Handy–Bessis bounds for the well exp(3x) − 5 exp(2x) − 15 exp(x) + 0.1 exp(−2x)

A particle on the whole line has H = ½p² + V, with V = exp(3x) − 5 exp(2x) − 15 exp(x) + 0.1 exp(−2x) and ħ = m = 1. Bound the lowest level, E₀.

Bounds, including derived ones, are rounded outwards (lower ones down, upper ones up). Widths and widening factors come from the printed numbers.

In z = eˣ the potential is z³ − 5z² − 15z + 0.1z⁻², and a prime is d/dx = z d/dz. The lowest state has no node, so μₜ = ∫zᵗψ dx are the moments of a positive measure. For a test function h, (H − E)h = R with
  R = −0.5h″ + (z³ − 5z² − 15z + 0.1z⁻² − E)h.
At E = E₀, ∫Rψ dx = 0. Taking h = zᵗ for any integer t gives
  μₜ₊₃ − 5μₜ₊₂ − 15μₜ₊₁ − [0.5t² + E]μₜ + 0.1μₜ₋₂ = 0
With μ₀ = 1, in terms of E, μ₁, μ₋₁, μ₂ and μ₋₂,
  μ₃ = E + 15μ₁ + 5μ₂ − 0.1μ₋₂
  μ₋₃ = 150 + 50μ₁ + 5μ₋₁ + 10Eμ₋₁ − 10μ₂
  μ₄ = 5E + 75.5μ₁ + Eμ₁ − 0.1μ₋₁ + 40μ₂ − 0.5μ₋₂
  μ₋₄ = 50 − 10μ₁ + 150μ₋₁ + 20μ₋₂ + 10Eμ₋₂

Their Hankel matrix must be positive, also when weighted by z. Where that fails, some h has R > 0, which the integral above forbids at E₀. At E = −74,
  h = 0.1z² − 1.9z + 12.54 − 32.8z⁻¹ + 30z⁻² + z⁻³
  h″ = 0.4z² − 1.9z − 32.8z⁻¹ + 120z⁻² + 9z⁻³
  R = 0.1z⁵ − 2.4z⁴ + 20.54z³ − 59.8z² − 133.75z + 1270.97 − 2865.99z⁻¹ + 2146.254z⁻² + 66.22z⁻³ + 3z⁻⁴ + 0.1z⁻⁵
R is positive for z > 0, with minimum 0.066 at z ≈ 4.49. As h > 0 too, the local energy E + R/h exceeds E, and E₀ > −74 (Barta).
At E = −72,
  h = 0.1z³ − 2z² + 15.18z − 54.9723 + 101.23z⁻¹ − 90z⁻² + 30z⁻³ + z⁻⁴
  h″ = 0.9z³ − 8z² + 15.18z + 101.23z⁻¹ − 360z⁻² + 270z⁻³ + 16z⁻⁴
  R = 0.1z⁶ − 2.5z⁵ + 23.68z⁴ − 94.1223z³ + 8.3915z² + 1313.8145z − 4996.6556 + 8440.463z⁻¹ − 6760.49723z⁻² + 2020.123z⁻³ + 55z⁻⁴ + 3z⁻⁵ + 0.1z⁻⁶
R is positive for z > 0, with minimum 0.0051 at z ≈ 4.25. Also h > 0, so E₀ > −72.
At E = −54,
  h = 0.01z³ − 0.33z² + 4.1z − 23.58 + 64.8z⁻¹ − 83z⁻² + 40z⁻³ + z⁻⁴
  h″ = 0.09z³ − 1.32z² + 4.1z + 64.8z⁻¹ − 332z⁻² + 360z⁻³ + 16z⁻⁴
  R = 0.01z⁶ − 0.38z⁵ + 5.6z⁴ − 38.635z³ + 104.04z² + 166.051z − 1790.353 + 4513.21z⁻¹ − 4923.358z⁻² + 1971.48z⁻³ + 37.7z⁻⁴ + 4z⁻⁵ + 0.1z⁻⁶
R is positive for z > 0, with minimum 0.036 at z ≈ 2.67. Here h changes sign at z ≈ 2.45 and 6.21. Kept only where h < 0, so that hR < 0, the test function is a trial state of energy below E, so E₀ < −54.
The table has the best bounds found as more moments are used, each with an exactly checked h. Diagonalization guides the search for E. The interval's width is relative to the first excitation energy, E₁ − E₀ ≈ 15.9.

moments | matrix size | E₀ | width | seconds
z⁻³ to z³ | 4 | ≥ −77.7 | — | 0.04
z⁻⁴ to z⁴ | 5 | ≥ −77.5 | — | 0.05
z⁻⁵ to z⁵ | 6 | ≥ −72.7 | — | 0.07
z⁻⁶ to z⁶ | 7 | [−71.3, −58.4] | 0.81 | 0.09
z⁻⁷ to z⁷ | 8 | [−71.0, −66.7] | 0.27 | 0.1
z⁻⁸ to z⁸ | 9 | [−69.5, −66.7] | 0.18 | 0.1
z⁻¹⁰ to z¹⁰ | 11 | [−69.16, −68.54] | 0.039 | 0.2
z⁻¹² to z¹² | 13 | [−68.90, −68.74] | 0.010 | 0.2
z⁻¹⁴ to z¹⁴ | 15 | [−68.825, −68.769] | 0.0035 | 0.3
z⁻¹⁶ to z¹⁶ | 17 | [−68.823, −68.804] | 0.0012 | 0.4

With moments from z⁻¹⁰ to z¹⁰: leaving out the matrix weighted by z widens the interval to [−69.5, −68.54], by a factor of 1.5.

Let E* be the lowest level for V = exp(3x) − 5 exp(2x) − 7.5 exp(x) + 0.1 exp(−2x). With test functions h,
  R = −0.5h″ + (z³ − 5z² − 7.5z + 0.1z⁻² − E)h
  μₜ₊₃ − 5μₜ₊₂ − 7.5μₜ₊₁ − [0.5t² + E]μₜ + 0.1μₜ₋₂ = 0
  μ₃ = E + 7.5μ₁ + 5μ₂ − 0.1μ₋₂
  μ₋₃ = 75 + 50μ₁ + 5μ₋₁ + 10Eμ₋₁ − 10μ₂
  μ₄ = 5E + 38μ₁ + Eμ₁ − 0.1μ₋₁ + 32.5μ₂ − 0.5μ₋₂
At E = −42.5,
  h = 0.2z² − 3.4z + 20.08 − 47.4z⁻¹ + 40z⁻² + z⁻³
  h″ = 0.8z² − 3.4z − 47.4z⁻¹ + 160z⁻² + 9z⁻³
  R = 0.2z⁵ − 4.4z⁴ + 35.58z³ − 114.2z² − 16.4z + 1009.92 − 2296.14z⁻¹ + 1614.508z⁻² + 33.26z⁻³ + 4z⁻⁴ + 0.1z⁻⁵
R is positive for z > 0, with minimum 0.046 at z ≈ 3.97. Also h > 0, so E* > −42.5.
At E = −20,
  h = z³ − 34z² + 410z − 2023 + 3920z⁻¹ − 3200z⁻² + 1000z⁻³ + z⁻⁴
  h″ = 9z³ − 136z² + 410z + 3920z⁻¹ − 12800z⁻² + 9000z⁻³ + 16z⁻⁴
  R = z⁶ − 39z⁵ + 572.5z⁴ − 3802.5z³ + 10348z² + 367.6z − 52863.4 + 95482z⁻¹ − 65307.3z⁻² + 15884.5z⁻³ − 308z⁻⁴ + 100z⁻⁵ + 0.1z⁻⁶
R is positive for z > 0, with minimum 3.4 at z ≈ 1.64. Here h changes sign at z ≈ 1.55 and 6.07, so E* < −20.
Moments from z⁻¹⁶ to z¹⁶ put E* in [−38.967, −38.9474], and E* − E₀ in [29.8370, 29.8756].